Relaxation rate of a facilitated spin chain with a softened constraint

In equilibrium the sites of an infinite chain independently hold 0 or 1, with probabilities 9/25 and 16/25. Site i is redrawn at rate 1 if all of {i + 1, i + 2} are 1, and at rate 1/4 otherwise. Bound the generator's gap Δ.

All bounds are rounded outwards (lower ones down, upper ones up). The percentage width comes from the printed bounds, as does the percentage after “at least”, which is rounded down.

Minus the generator is H = Σhᵢ, where hᵢ = g(1 − average over site i), and the rate g depends on the context, which is written with a dot for that site. Comparison with independent sites gives Δ ≥ 1/4.

On 2 free sites (in parentheses) between fixed ones, the nonzero blocks of H are
(00,01,10,11)00 (and 1 more with this spectrum): [[32,−16,−16,0], [−9,25,0,−16], [−9,0,25,−16], [0,−9,−9,18]]/100, eigenvalues 0, 1/4 (×2), 1/2
(00,01,10,11)10: [[32,−16,−16,0], [−9,73,0,−64], [−9,0,25,−16], [0,−36,−9,45]]/100, characteristic polynomial x(4x − 1)(400x² − 600x + 173), eigenvalues 0, 1/4, (15 − 2√13)/20, (15 + 2√13)/20
(00,01,10,11)11: [[80,−64,−16,0], [−36,100,0,−64], [−9,0,73,−64], [0,−36,−36,72]]/100, characteristic polynomial x(x − 1)(100x² − 225x + 98), eigenvalues 0, (45 − √457)/40, 1, (45 + √457)/40

On 3 free sites, the slowest blocks of H are
(000,001,010,011,100,101,110,111)00 (and 1 more with this spectrum): [[48,−16,−16,0,−16,0,0,0], [−9,41,0,−16,0,−16,0,0], [−9,0,41,−16,0,0,−16,0], [0,−9,−9,82,0,0,0,−64], [−9,0,0,0,41,−16,−16,0], [0,−9,0,0,−9,34,0,−16], [0,0,−9,0,−9,0,34,−16], [0,0,0,−36,0,−9,−9,54]]/100, characteristic polynomial x(4x − 1)²(2x − 1)²(10000x³ − 22500x² + 14900x − 2859), eigenvalues 0, 1/4 (×2), 0.340, 1/2 (×2), 0.687, …
(000,001,010,011,100,101,110,111)10: [[48,−16,−16,0,−16,0,0,0], [−9,89,0,−64,0,−16,0,0], [−9,0,41,−16,0,0,−16,0], [0,−36,−9,109,0,0,0,−64], [−9,0,0,0,41,−16,−16,0], [0,−9,0,0,−9,82,0,−64], [0,0,−9,0,−9,0,34,−16], [0,0,0,−36,0,−36,−9,81]]/100, eigenvalues 0, 1/4, 0.368, (15 − 2√13)/20, 0.630, …

A short certificate, checked exactly, is M = 0.4{h₁,h₂} + 0.6{h₂,h₃} + {h₁,h₃} + ΣᵢΣ_P aᵢ(P) g(P) Pᵢ ≥ 0, where h = Σg(P) P, with one projector P for each context:
context | g | a₁, a₂, a₃ | g − Σa
·00 | 1/4 | −0.02, −0.03, 0.01 | 0.29
·01 | 1/4 | −0.1, 0.05, 0.01 | 0.29
·10 | 1/4 | −0.08, 0.03, 0.01 | 0.29
·11 | 1 | 0.45, 0.2, 0.06 | 0.29
The anticommutators have total weight 1 at each distance up to 2, as in H², and farther terms commute and have products ≥ 0. So the translates of M add up to at most H² − 0.29H, and Δ ≥ 0.29.

Upper bounds. A test function Σₓe^(ikx)uₓ gives Δ ≤ f/S, its Dirichlet form over its variance, per site. Below, [w] is 1 where the string w occurs and 0 elsewhere. For u = [10] at k = π, f sums probability × rate × |change|² over one direction of each move that contributes: 0(1→0)0 0.0829 × 9/100 × 1; 1(1→0)0 0.147 × 9/100 × 4; 1(1→0)10 0.0944 × 9/100 × 1; 1(1→0)11 0.168 × 9/25 × 1. S is the Fourier sum of the covariances at all distances, and both come from unrounded values. The best few distinct bounds from each length of string, with k the best multiple of π/2 or π/3 for each u:
u | mean | covariance at distance 0, 1, … | k | S | f | Δ ≤
[0] | 9/25 | 144/625 | 0 | 144/625 | 0.1284 | 0.558
[00] | 81/625 | 0.113, 0.0299 | 0 | 0.1725 | 0.08188 | 0.475
[10] | 144/625 | 0.177, −0.0531 | π | 0.2835 | 0.1294 | 0.457
[010] | 0.0829 | 0.0761, −0.00688, 0.0122 | π | 0.1143 | 0.05643 | 0.494
[110] | 0.147 | 0.126, −0.0217, −0.0217 | π/2 | 0.1692 | 0.09000 | 0.532
[1010] | 0.0531 | 0.0503, −0.00282, 0.00941, −0.00282 | π | 0.0804 | 0.0445 | 0.554
[01010] | 0.0191 | 0.0187, −0.000365, 0.00404, −0.000365, … | π | 0.02958 | 0.02031 | 0.687
[101010] | 0.0122 | 0.0121, −0.000150, 0.00267, −0.000150, … | π | 0.01931 | 0.01479 | 0.766
Optimizing u on 2, 3, 7, 9 sites (2, 4, 64, 256 parameters, 0.3 s) gives Δ ≤ 0.456, 0.414, 0.39656, 0.396502.

Lower bounds. Let εₘ be the least nonzero level of m consecutive terms with the worst fixed boundary. Terms more than 2 apart commute, so their products are ≥ 0, and ‖h‖ ≤ 1. Squaring the block and adding its translates, as Knabe did, then gives Δ ≥ (mεₘ − 2²)/(m − 2), which no length below makes positive. More flexibly, a semidefinite program makes Σᵢⱼhᵢhⱼ/(m − |i − j|) − γΣhᵢ/m + Y⊗1 − 1⊗Y ≥ 0 on the block, where Y acts on the excited states of m − 1 terms, within each class of strings that they connect. Over all translates Y cancels and only distant products are missing, so H² ≥ γH and Δ ≥ γ.
m | largest matrix | εₘ ≥ | that boundary | unknowns in Y | γ | seconds
3 | 8 | 1/4 | …00 | 24 | 0.335 | 0.02
4 | 16 | 1/4 | …00 | 112 | 0.381 | 0.03
5 | 32 | 1/4 | …00 | 480 | 0.3942 | 0.08
6 | 64 | 1/4 | …00 | 1984 | 0.39592 | 2
7 | 128 | 0.249999 | …00 | 8064 | 0.396412 | 68
8 | 256 | 0.249999 | …00 | – | not run | 0.1

What mattered at m = 6. Each version of that inequality is limited by a worst block state (uncertified), whose products at distance 0, 1, … add up to about the best γ, in units of its energy. With Y = 0 it has ≈0, ≈0, ≈0, ≈0, 40, 60% of its energy on successive terms (averaged over degenerate states), whereas Y forces equal shares.
version | % of its energy in the leading contexts | products by distance | γ
Y = 0 | ·10: 46, ·00: 34, ·01: 20 | 0.250, ≈0, ≈0, ≈0, ≈0, ≈0 | 0.249
no products beyond distance 2 | ·10: 32, ·00: 27, ·01: 21, ·11: 20 | 0.402, −0.023, −0.015 | 0.364
full | ·11: 30, ·10: 26, ·00: 24, ·01: 20 | 0.479, −0.054, −0.046, 0.012, 0.005, 0.001 | 0.39592

So 0.396412 ≤ Δ ≤ 0.396502, a width of 0.023% of the upper bound. The level ε₈ ≤ 0.250001, with ≈0, ≈0, ≈0, ≈0, ≈0, ≈0, 40, 60% of its energy on successive terms (averaged over its degenerate states), lies at least 36% below Δ: the ends put it inside the bulk gap.